A band-filling lower bound for the infinite-U Hubbard model on the zigzag ladder at n = 2/5

Spin-½ electrons move on an infinite one-dimensional lattice, and the operators c are projected so that no site is doubly occupied. The bonds are of two types:
  α (first neighbours): j–(j+1), with t = −1
  β (second neighbours): j–(j+2), with t = −0.3
Each site has four bonds.

  H = −Σ_bonds t T_ij,

with T_ij = Σ_σ (c†_iσ c_jσ + h.c.) and n_i = n_i↑ + n_i↓. There are n = 2/5 electrons per site, and e is the ground-state energy per site. How well does Pauli's principle for the projected operators bound e?

Bounds are rounded outwards (lower ones down, upper ones up), and a tiny safety margin can shift even round values. Gaps come from the printed numbers.

All sites are equivalent, so a ground state averaged over lattice symmetries and spin rotations has ⟨n_iσ⟩ = 1/5. The projected operators obey {c_iσ, c†_jσ} = δ_ij (1 − n_i,−σ), so a level ε of the hopping matrix holds at most 4/5 of an electron of each spin. For any μ,
  e ≥ 0.4μ + 2 avg f(ε), with f = min(0, τ) and τ = (4/5)(ε − μ),
where avg is the mean over the levels.

The band is ε = 2 cos k + 0.6 cos 2k. Let w sum the products of t over the walks of j steps from the origin to each site. By j:
    1: −1 on (−1), (1); −0.3 on (−2), (2). Σw² = 2.18.
    2: 2.18 on (0); 1 on (−2), (2); 0.6 on (−3), (−1), (1), (3); 0.09 on (−4), (4). Σw² = 8.2086.
    3: −3.54 on (−1), (1); −1.881 on (−2), (2); −1.8 on (0); −1.27 on (−3), (3); −0.9 on (−4), (4); −0.27 on (−5), (5); −0.027 on (−6), (6). Σw² = 40.37258.
    4: 8.2086 on (0); 5.62 on (−2), (2); 5.124 on (−1), (1); 3.924 on (−3), (3); 2.1124 on (−4), (4); 1.308 on (−5), (5); 0.54 on (−6), (6); 0.108 on (−7), (7); 0.0081 on (−8), (8). Σw² ≈ 226.81.
The moment M_j = avg ε^j is (−1)^j w at the start, and M_2j = Σw². These and longer walks give M_1 = 0, M_2 = 2.18, M_3 = 1.8, M_4 = 8.2086, M_5 = 13.62, M_6 = 40.37258, M_7 = 86.7006 and M_8 ≈ 226.81. Numbers marked ≈ are rounded from exact fractions, which the later steps use.

A site's |t| add up to 2.6, so x = ε/2.6 lies in [−1, 1], and any polynomial p(x) ≤ f there gives a bound. It suffices that p ≤ 0 and p ≤ τ, which exact root isolation confirms. The mean of x^j is M_j/2.6^j, shown rounded where it is long.
  μ = −0.8: τ = 0.8ε + 0.64, p = −0.805x² + 0.545x − 0.093, and −0.32 + 2(−0.093 − 0.805 × 109/338) gives e ≥ −1.0253.
  μ = −1.2: τ = 0.8ε + 0.96, p = −0.887x⁴ + 1.113x³ − 0.059x² − 0.182x − 0.024, and −0.48 + 2(−0.024 − 0.059 × 109/338 + 1.113 × 0.10241 − 0.887 × 0.17963) gives e ≥ −0.6568.
  μ = −1.3: τ = 0.8ε + 1.04, p = −1.844x⁶ + 3.312x⁵ − 0.965x⁴ − 0.892x³ + 0.343x² + 0.06x − 0.025, and −0.52 + 2(−0.025 + 0.343 × 109/338 − 0.892 × 0.10241 − 0.965 × 0.17963 + 3.312 × 0.11463 − 1.844 × 0.13069) gives e ≥ −0.6009.
For the last, with each entry rounded from its exact value:
ε | τ | f | p
−2.6 | −1.040 | −1.040 | −4.971
−1.95 | −0.520 | −0.520 | −0.920
−1.3 | 0 | 0 | −0.050
−0.65 | 0.520 | 0 | −0.012
0 | 1.040 | 0 | −0.025
0.65 | 1.560 | 0 | −0.003
1.3 | 2.080 | 0 | −0.006
1.95 | 2.600 | 0 | −0.011
2.6 | 3.120 | 0 | −0.011

Upper bounds come from trial states. Uncorrelated sites, filled at random, have energy 0. A Fermi sea with one fixed spin direction on each site (a net spin of 0.20 per site) gives e ≤ −0.5493. Matrix-product states of bond dimension 16 and 40 give e ≤ −0.5492 and −0.5493, the last with Sᶻ = 1/5 per cell. A gap is the distance from a lower bound to −0.5493, relative to the energy 0.5493 gained over the uncorrelated sites.

Higher degrees use longer walks:
highest degree allowed | μ | lower bound | gap | seconds
2 | −0.8 | −1.0253 | 87% | 0.2
4 | −1.2 | −0.6568 | 20% | 0.1
6 | −1.3 | −0.6009 | 9.4% | 0.2
8 | −1.33 | −0.5824 | 6.0% | 0.2
12 | −1.36 | −0.5729 | 4.3% | 0.3
16 | −1.37 | −0.5711 | 4.0% | 0.4
24 | −1.39 | −0.5694 | 3.7% | 0.7

Without the projection, the degree-24 bound on the free band is −0.5720, a gap of 4.1%.

Anderson's bound instead spreads one cell of H − μN over equivalent terms of an operator h on the sites 0 1 2 3 4 5, numbered from 1, and takes its lowest level over all particle numbers. The best weights, at μ = −1.19, round to
  h = 0.18(T_12 + T_56)/2 + 0.49(T_23 + T_45)/2 + 0.33 T_34 + 0.09(T_13 + T_46)/2 + 0.21(T_24 + T_35)/2 + 0.07(n_1 + n_6)/2 + 0.39(n_2 + n_5)/2 + 0.73(n_3 + n_4)/2.
With 0, 1, 2, … electrons the lowest levels are about 0.00, −0.047, −0.085, −0.086, −0.01, 0.31, 1.19. The proved minimum gives e ≥ −0.0861 − 1.19 × 0.4 = −0.5621. A separate certificate, not shown, has less rounded coefficients, and its own minimum over all particle numbers gives −0.5616.
Below, n varies, and new upper bounds are from mean-field states.
n | no projection | degree 24 | cluster | upper bound
1/8 | −0.1823 | −0.1820 | −0.1792 | −0.1785
1/4 | −0.3603 | −0.3596 | −0.3584 | −0.3547
2/5 | −0.5720 | −0.5694 | −0.5616 | −0.5493
1/2 | −0.7118 | −0.7049 | −0.6667 | −0.6366
3/4 | −1.0437 | −0.8288 | −0.5720 | −0.5456
7/8 | −1.1786 | −0.5674 | −0.3251 | −0.3111
The cluster beats the degree-24 bound in every row.

Result: −0.5616 ≤ e ≤ −0.5493, a gap of 2.2%. The lower bound comes from the separate certificate for the cluster.